The octupole polarizability of a harmonic well with a repulsive 1/r² core, in three dimensions

One particle moves in the 3D continuum with H = −½∇² + V and V = 3/r² + r²/2. The positive function ψ = r² exp(−r²/2) solves Hψ = Eψ with E = 7/2, and so is the ground state. For W = r³ P₃(cos θ), bound α = 2⟨Wψ|(H − E)⁻¹|Wψ⟩/⟨ψ|ψ⟩ from both sides, using only averages in ψ. Bounds are rounded outwards. Widths are taken from the printed bounds; other table entries, intermediate steps and diagnostics use unrounded values.

As an exception, percentages come from the printed numbers.

The density ψ² has ⟨r⁴⟩ = 63/4, ⟨r⁶⟩ = 693/8 and ⟨r⁸⟩ = 9009/16. With u = rψ′/ψ, ⟨u²r⁴⟩ = 4473/16, ⟨u²r⁶⟩ = 74151/32 and ⟨u²r⁸⟩ = 1360359/64, and by parts ⟨2urᵏ⟩ = −(k + 3)⟨rᵏ⟩. The angular factor Y = P₃(cos θ) has mean square 1/7, and −r²∇²Y = 12Y.

For a trial response Fψ, the energy above E is ½⟨|∇F|²⟩, so Hylleraas's principle reads α ≥ ⟨4FW − |∇F|²⟩. With F = f(r)Y this is (1/7)⟨4fr³ − f′² − 12f²/r²⟩. The best multiple of r³ gives Kirkwood's α ≥ (1/7)×(693/4)²/(1323/4) = 363/28 ≈ 12.96. Adding r⁵ gives the matrix [1323/4, 18711/8; 18711/8, 333333/16] and source v = (693/4, 9009/8), so f = 715r³/1041 − 8r⁵/347 and α ≥ (1/7)×(129129/1388) = 18447/1388 ≈ 13.290.

From above, take any flow J that carries the induced charge, −∇·(ψ²J) = 2ψ²W. Then ⟨4FW − |∇F|²⟩ = ⟨|J|² − |J − ∇F|²⟩, so α ≤ ⟨|J|²⟩ (Thomson's principle), with no need for a gap. For J = aY r̂ + br∇Y, any a(r) fixes 12b = 2r⁴ + ra′ + (2 + 2u)a, and α ≤ (1/7)⟨a² + 12b²⟩. A purely angular flow gives α ≤ (1/21)⟨r⁸⟩ = 429/16 ≈ 26.82. For a = cr², the bound is (1/84)[9009/4 − 2×(3465/4)c + Bc²], with B = 4×(4473/16) − 28×(63/4) = 2709/4. At c = 55/43 it is α ≤ 2343/172 ≈ 13.63. Two terms have B = [2709/4, 36729/8; 36729/8, 603603/16] and the source 5v, so a = 5005r²/3277 − 120r⁴/3277 and α ≤ 177177/13108 ≈ 13.517.

With n terms on each side (powers 3, 5, 7, 9, … in f, and one lower in a):
n | ms | α ≥ | α ≤ | width/α
1 | 0.7 | 12.96 | 13.63 | 5.0%
2 | 1 | 13.29 | 13.52 | 1.7%
3 | 3 | 13.388 | 13.487 | 0.74%
4 | 6 | 13.426 | 13.476 | 0.37%
6 | 14 | 13.452 | 13.469 | 0.13%
8 | 35 | 13.4596 | 13.4663 | 0.050%
12 | 85 | 13.4634 | 13.4653 | 0.014%

Before rounding, the width is exactly ⟨|J − ∇F|²⟩. The flow accounts for 25% of it at n = 1 and 24% at n = 2. Kirkwood's value, 363/28, is 3.7% too low. Read backwards with the last row, Unsöld's α ≤ 2⟨W²⟩/Δ limits the gap Δ from E to this channel's spectrum to at most 1.839.